Slowest relaxation of a stirred mixture of 3 species

N particles react by
2A ⇌ 2B, k = 1 forward, 9 back
2A ⇌ B + C, k = 2 forward, 9 back
A + B ⇌ A + C, k = 2 forward, 1 back
A + C ⇌ B + C, k = 1 forward, 3 back
at rates k·nn′/N, or k·n(n − 1)/N for like reactants. Bound the master equation's least nonzero decay rate Δ, over all compositions, as N → ∞.

All bounds are rounded outwards (lower ones down, upper ones up). The percentage width comes from the printed bounds.

Write dp/dt = −Hp/N. Detailed balance holds at A:B:C = 3:1:2, so H is similar to a sum of positive terms hᵢⱼ, one for each pair of particles. Two particles: H = [[6,0,0,−18,−9], [0,2,−1,0,0], [0,−2,2,0,−3], [−2,0,0,18,0], [−4,0,−1,0,12]] on AA,AB,AC,BB,BC; and H = 0 on any other pair. So a pair term has norm at most 21.207.

Upper bounds. The fractions obey a′ = −6a² − ac + 18b² + 21bc, b′ = 4a² − 2ab + 2ac − 18b² − 12bc, c′ = 2a² + 2ab − ac − 9bc. Near an equilibrium, linear observables are eigenfunctions up to an error of order 1/√N, so each nonzero eigenvalue x of the linearized dynamics is at least Δ. Among the species present, its matrix is minus the Jacobian. For absent species it is instead minus the rate matrix of one such particle in that background, which counts as lost when a reaction leaves two of them. For example, by composition A:B:C,
0:0:1 has [[2,−3,0], [−1,12,0], [0,0,0]], x(x² − 14x + 21) = 0, so Δ ≤ 7 − 2√7 ≤ 1.7085.
3:1:2 has [[19,−39,−9], [−13,33,3], [−6,6,6]]/3, x(3x² − 58x + 120) = 0, so Δ ≤ (29 − √481)/3 ≤ 2.357.

Lower bounds. H² sums products of pair terms that coincide (≥ 0), share one particle (T) or are disjoint (R ≥ 0). If T + tR ≥ κH for n particles and some fixed t, averaging over the n-subsets of N particles gives T + tR(n − 3)/(N − 3) ≥ κH(N − 2)/(n − 2). For large N the left side is at most H², so Δ ≥ κ/(n − 2). For n = 3, κ is the least generalized eigenvalue away from the zero mode. On the class of connected states on which H acts:
AAA,AAB,AAC,ABB,ABC,ACC,BBB,BBC,BCC: H = [[18,0,0,−18,−9,0,0,0,0], [0,10,−2,0,0,0,−54,−18,0], [0,−4,10,0,−3,0,0,−18,−18], [−6,0,0,22,−1,0,0,0,0], [−12,0,−2,−4,16,−2,0,−6,0], [0,0,0,0,−2,4,0,0,−6], [0,−2,0,0,0,0,54,0,0], [0,−4,−2,0,−1,0,0,42,0], [0,0,−4,0,0,−2,0,0,24]], T = [[216,0,0,−252,−126,18,0,54,0], [0,168,4,0,12,0,−2160,−576,36], [0,8,96,12,−18,24,216,−414,−288], [−84,0,2,224,2,2,0,0,0], [−168,16,−12,8,186,−32,0,−228,42], [24,0,16,8,−32,14,0,12,−84], [0,−80,4,0,0,0,1944,0,0], [12,−128,−46,0,−38,2,0,1152,0], [0,16,−64,0,14,−28,0,0,294]], κ = 0.04033
So Δ ≥ 0.0403.

Lower bounds on Δ as n grows. Knabe's version uses only the n-particle gap ε and the pair term's norm, and the other columns are κ/(n − 2):
n | largest matrix | gap ε of H ≥ | Knabe (ε − 21.207)/(n − 2) | t = 0 | t = 1 | t = 100 | seconds
3 | 9 | 3.285 | none | 0.0403 | 0.0403 | 0.0403 | 0.02
4 | 14 | 4.917 | none | 0.245 | 0.345 | 0.852 | 0.02
5 | 20 | 5.936 | none | 0.321 | 0.528 | 1.25 | 0.02
7 | 35 | 8.45 | none | 0.396 | 0.805 | 1.611 | 0.03
10 | 65 | 13.31 | none | 0.446 | 1.12 | 1.696 | 0.04
15 | 135 | 22.39 | 0.091 | 0.483 | 1.44 | 1.7040 | 0.1
25 | 350 | 39.74 | 0.805 | 0.512 | 1.57 | 1.7060 | 0.7

So 1.7060 ≤ Δ ≤ 1.7085, a width of 0.15% of the upper bound. A worst state (uncertified) at n = 25, t = 100 has mean composition 4:<1:96%, against 0:0:100% for the best equilibrium above.